Frustrating spins 2 on an offset stack of two triangles

All 6 sites have spin s = 2. H = Σ J Sᵢ·Sⱼ over 9 bonds:
J = 2 on 2–4, 3–5
J = 1 on 1–2, 2–3, 4–5, 5–6
J = x on 1–3, 3–4, 4–6
As x rises from 0, bound the first point x* at which the ground state's total spin changes.

Bounds are rounded outwards (lower ones down, upper ones up), and the intercepts and slopes of the states' lines are rounded up. Percentages come from the printed bounds.

Write H = A + xB. For x ≤ 0, Lieb–Mattis applies to the sublattices {1,3,4,6} and {2,5}, of spins 4×2 = 8 and 2×2 = 4, so S = 4. Let E be the lowest energy with S = 4, and F that of the other 12 sectors. Certified diagonalization (<0.1 s) gives, at x = 0:
S | multiplets | energy ≥ | slope ⟨B⟩ ≤
0 | 65 | −31.593 | 1.767
1 | 180 | −33.071 | 4.004
2 | 260 | −34.548 | 6.317
3 | 295 | −35.991 | 8.744
4 | 285 | −37.391 | 11.264
5 | 240 | −32.885 | 10.990
6 | 180 | −27.363 | 10.727
7 | 120 | −20.725 | 10.569
The 5 sectors left out have energy ≥ −12.869.

Split B into solvable pieces, with S(…) summing spins:
  0.5 S₃·S(1,4) ≥ −0.5×2×(4 + 1) = −5; likewise S₄·S(3,6)
  0.5 S₁·S₃ ≥ −0.5×2×(2 + 1) = −3; likewise S₄·S₆
Pairs in several pieces get their full J: 2×0.5 = 1 on 1–3, 3–4 (and pairs equivalent by symmetry). So B ≥ −2×5 − 2×3 = −16. By Weyl, F ≥ −35.991 − 16x while E's state at x = 0 gives E ≤ −37.39 + 11.264x, so x* ≥ 1.399/27.264 ≥ 0.0513.

E and F are concave, so they lie above their chords and below their states' lines ⟨A⟩ + x⟨B⟩. The spin holds while one of E's lines is under F's chords, and has changed once one of F's lines is under E's chords. A coarse scan first finds the spin changed at x = 0.5, so start there.
x = 0.5: E ≥ −31.918 with line −37.152 + 10.469x, and F ≥ −32.445 (S = 2) with line −33.181 + 1.474x.
  −37.152 + 10.469x minus F's chord is −1.161 at 0 and 0.5275 at 0.5, so x* ≥ 0.5×1.161/1.6885 ≥ 0.34.
  −33.181 + 1.474x minus E's chord is 4.21 at 0 and −0.526 at 0.5, so x* ≤ 0.5×4.21/4.736 ≤ 0.45.
x = 0.4: E ≥ −32.978 with line −37.265 + 10.72x, and F ≥ −32.889 (S = 3) with line −35.491 + 6.507x.
  [0, 0.4] is safe: at worst, at 0.4, −32.977 < −32.889.
  −37.265 + 10.72x minus F's chord is −0.088 at 0.4 and 0.54 at 0.5, so x* ≥ 0.4 + 0.1×0.088/0.628 ≥ 0.4140.
  −35.491 + 6.507x minus E's chord is 0.0898 at 0.4 and −0.3195 at 0.5, so x* ≤ 0.4 + 0.1×0.0898/0.4093 ≤ 0.4220.
x = 0.425: E ≥ −32.7107 with line −37.2427 + 10.6638x, and F ≥ −32.7287 (S = 3) with line −35.4125 + 6.3151x.
  −37.2427 + 10.6638x minus F's chord is −0.08818 at 0.4 and 0.018115 at 0.425, so x* ≥ 0.4 + 0.025×0.08818/0.106295 ≥ 0.4207.
  −35.4125 + 6.3151x minus E's chord is 0.09154 at 0.4 and −0.0178825 at 0.425, so x* ≤ 0.4 + 0.025×0.09154/0.1094225 ≤ 0.4210.

So 0.4207 ≤ x* ≤ 0.4210. The width is 0.071% of the lower end, and Weyl's bound reached 12% of that end. To first order in x, S = 3 would cross at (−35.991 + 37.391)/(11.264 − 8.744) ≈ 0.556. Classical spins start to cant near 0.431. Further diagonalization finds a ground state with S = 3 at x = 0.422; S = 2 at x = 0.5; S = 0 at x = 1, 1.5, 2, 3, 5 and 10.